Three different atoms in a one-dimensional trap

Atoms A, B and C of masses 3, 6 and 1 move on a continuous line, each in a harmonic trap with ħ = ω = 1. Pairs repel by gδ(x − x′), with g(AB) = 2, g(AC) = 5 and g(BC) = 10. E is the second level of even parity of the internal motion, without the centre of mass's ½.

Bounds are rounded outwards (lower ones down, upper ones up). Gaps come from the printed numbers.

In mass-scaled coordinates this is a plane oscillator, where a pair of reduced mass μ makes a δ line of strength γ = g√μ: 2√2 = 2.8284 for AB, 5√(3/4) = 4.3301 for AC and 10√(6/7) = 9.2582 for BC. Each ordering fills a wedge of angle φ, with cos²φ = 2 × (3/4)/3² = 1/6 (65.905°) for BAC, cos²φ = 2 × (6/7)/6² = 1/21 (77.396°) for ABC and cos²φ = (3/4) × (6/7)/1² = 9/14 (36.699°) for ACB. Free levels are 1, 3, 3, 3, 5, 5, 5, 5, …, and hard cores on all three pairs give 1 + 180°/65.905° in BAC, so 3 ≤ E ≤ 3.732.

In the free states with (2, 0), (1, 1) and (0, 2) quanta along and across AB, √π V = 2.8284 × [[1, 0, 0], [0, 0, 0], [0, 0, 1/2]] + 4.3301 × [[3/8, −0.1318, 5/24], [−0.1318, 5/12, 0.3953], [5/24, 0.3953, 17/24]] + 9.2582 × [[67/147, 0.1291, 10/147], [0.1291, 20/147, −0.2797], [10/147, −0.2797, 89/98]] ≈ [[8.672, 0.625, 1.532], [0.625, 3.064, −0.878], [1.532, −0.878, 12.889]], with eigenvalues 2.883, 8.315 and 13.427, so first order estimates 3 + 2.883/√π = 4.627, beyond even the hard-core value.

Weinstein weakens each line by letting it act on only n Hermite modes. With G their free resolvent, each negative eigenvalue of 1/γ + G(ε) is a level lifted above ε. Take ε = 3.21 and the mode exp(−x²/2), which leaves 2.71 for the motion across. On one line G = Γ(−1.105)/2Γ(−0.605) = −1.2447. Between lines √π G = Σⱼ C(2j, j) 4⁻ʲ cos²ʲφ/(2j + 1 − ε):
AB and AC: −1/2.21 − (1/12)/0.21 + (1/96)/1.79 + (5/3456)/3.79 + 0.000211/5.79 + …, so the whole series gives G = −0.4757
AB and BC: −1/2.21 − (1/42)/0.21 + (1/1176)/1.79 + 3.37×10⁻⁵/3.79 + 1.41×10⁻⁶/5.79 + …, so G = −0.3190
AC and BC: −1/2.21 − (9/28)/0.21 + (243/1568)/1.79 + 0.0830/3.79 + 0.0467/5.79 + …, so G = −1.0492.
On AB, AC and BC, 1/γ + G = [[0.3536 − 1.2447, −0.4757, −0.3190], [−0.4757, 0.2309 − 1.2447, −1.0492], [−0.3190, −1.0492, 0.1080 − 1.2447]], with eigenvalues −2.34, −0.697 and −0.0024. Of four free levels under 3.21, one can stay, so E ≥ 3.21. At 3.26, [[−0.623, −0.427, −0.301], [−0.427, −0.745, −0.876], [−0.301, −0.876, −0.868]] lifts two of four, too few.

Rayleigh–Ritz with polynomials in each wedge's polar coordinates gives upper bounds. Gaps are relative to the shift from 3, about 0.443.
n | trial functions | lower | upper | gap | time
1 | hard cores | 3.21 | 3.74 | 120% | 0.14 s
2 | 19 | 3.440 | 3.471 | 7.0% | 0.17 s
4 | 61 | 3.44287 | 3.44316 | 0.065% | 0.19 s
8 | 127 | 3.443074 | 3.443123 | 0.011% | 0.29 s
16 | 271 | 3.443109 | 3.443122 | 0.0029% | 0.61 s
32 | 433 | 3.4431179 | 3.4431217 | 0.00086% | 1.5 s
So 3.4431179 ≤ E ≤ 3.4431217. Eight modes give 3.405 without AB (whose trial ⟨V⟩ is 0.031), 3.134 without AC (whose trial ⟨V⟩ is 0.107) and 3.364 without BC (whose trial ⟨V⟩ is 0.009).

The same methods enclose the other low levels of this symmetry.
level | free | bounds (lower at n = 8) | all cores hard
lowest | 1 | [2.9280, 2.9292] | 1 + 180°/77.396° ≈ 3.326 in ABC
third | 3 | [4.8327, 4.8367] | 3 + 180°/77.396° ≈ 5.326 in ABC
fourth | 3 | [5.053170, 5.053183] | 1 + 360°/77.396° ≈ 5.651 in ABC
fifth | 5 | [5.403601, 5.403679] | 3 + 180°/65.905° ≈ 5.731 in BAC
sixth | 5 | [5.497032, 5.497103] | 1 + 180°/36.699° ≈ 5.905 in ACB

Scaling all couplings:
g(AB), g(AC), g(BC) | lower at n = 16 | upper
0.2, 0.5, 1 | 3.1279343 | 3.1279345
1, 2.5, 5 | 3.3409655 | 3.3409702
4, 10, 20 | 3.542097 | 3.542114
20, 50, 100 | 3.6841538 | 3.6841601